The order of the low levels of two electrons on charges 3/2 and 1 at R = 3 bohr

Two electrons move in the continuum around fixed point charges: X(1) and X(2) are a distance R apart, where R = 3. In atomic units Ĥ = h₁ + h₂ + 1/r₁₂, with h = −∇²/2 − (3/2)/r_X(1) − 1/r_X(2). Energies omit the Coulomb energy among the centres, (3/2)/3 = 0.5. The point group is C∞v, of whose rotations about the z axis only multiples of 45° are used to sort the states. Levels are numbered 1¹Σ⁺, 2¹Σ⁺, … in each sector. How much of their order can be proved?

Bounds are rounded outwards (lower ones down, upper ones up). Gaps come from the printed numbers.

The states of h below −0.161 are counted by the eigenvalues above 1 of its Birman–Schwinger kernel. Expanding that in 1300 Sturmians, with a bound on the rest, shows that eigenvalue number 30 is at most 0.969, so there are only 29: 9×σ + 6×π + 3×δ + φ. Gaussian orbitals |i⟩ approximate those, and 2×σ + 2×π more allow for correlation. Bounds on their residuals prove h ≥ Σ eᵢ|i⟩⟨i| − 0.161(1 − P), where P projects on all 35. These are the main ones used below, with their radius about the centre of charge, their mean inverse distance from each kind of centre (which shows where they sit) and their e:

orbital | √⟨r²⟩ | ⟨1/r_X(1)⟩ | ⟨1/r_X(2)⟩ | e
1σ | 1.60 | 1.47 | 0.36 | −1.4680
2σ | 2.24 | 0.43 | 1.03 | −0.9688
1π | 3.03 | 0.42 | 0.33 | −0.5716
3σ | 4.13 | 0.41 | 0.23 | −0.4871
5σ | 5.2 | 0.23 | 0.32 | −0.3718

Without repulsion a configuration has its bare energy, the sum of its e. A state with an electron outside P is only known to lie above −1.4680 − 0.161 = −1.6290, a ceiling on every bound from these orbitals. Bazley's projection restores part of the repulsion: by Cauchy–Schwarz, 1/r₁₂ is at least the operator that is (Q r₁₂ Q)⁻¹ on a set Q of configurations and 0 elsewhere, so that replacement lowers every level. Here Q holds all 1225 products, and the true Ĥ in the same space gives upper bounds (19 s). Each gap is relative to the level's distance below the one-electron ion at −1.468.

level | leading configuration (uncertified) | its bare energy | lower | upper | gap
1¹Σ⁺ | (1σ)² 63% | −1.4680 − 1.4680 = −2.9360 | −2.250 | −2.219 | 4.1%
1³Σ⁺ | 1σ 2σ 98% | −1.4680 − 0.9688 = −2.4368 | −2.109 | −2.100 | 1.4%
2¹Σ⁺ | 1σ 2σ 60% | −1.4680 − 0.9688 = −2.4368 | −2.009 | −1.967 | 8.4%
1³Π | 1σ 1π 81% | −1.4680 − 0.5716 = −2.0396 | −1.723 | −1.717 | 2.4%
1¹Π | 1σ 1π 69% | −1.4680 − 0.5716 = −2.0396 | −1.708 | −1.701 | 3.0%
2³Σ⁺ | 1σ 3σ 66% | −1.4680 − 0.4871 = −1.9551 | −1.691 | −1.685 | 2.8%
3¹Σ⁺ | 1σ 3σ 41% | −1.4680 − 0.4871 = −1.9551 | −1.682 | −1.674 | 3.9%
3³Σ⁺ | 1σ 5σ 49% | −1.4680 − 0.3718 = −1.8398 | −1.651 | −1.645 | 3.4%

The same calculation puts every other level at −1.634 or above, so exactly 3·1 + 1·2 + 3·3 + 1·6 = 20 states lie lower, counting each level's spin and spatial degeneracy. The proved order is 1¹Σ⁺ < 1³Σ⁺ < 2¹Σ⁺ < 1³Π < 1¹Π < 2³Σ⁺ < 3¹Σ⁺ < 3³Σ⁺.

Separate Temple–Lehmann bounds with correlated Gaussians narrow 1¹Σ⁺ to [−2.2241128, −2.2240979], 1³Σ⁺ to [−2.10227688, −2.10227191] and 1³Π to [−1.718968, −1.718773].

Where one configuration makes up at least half of both a triplet and a singlet of the same symmetry, the best of these enclosures test Hund's rule. The means are those of the pure configuration in each spin:

configuration | levels | ⟨r₁₂⟩ | ⟨1/r₁₂⟩ | singlet − triplet | lower level
1σ 2σ | 1³Σ⁺, 2¹Σ⁺ | 3.20, 2.92 | 0.349, 0.448 | [0.09327191, 0.13527688] | triplet
1σ 1π | 1³Π, 1¹Π | 3.19, 2.98 | 0.371, 0.436 | [0.010773, 0.017968] | triplet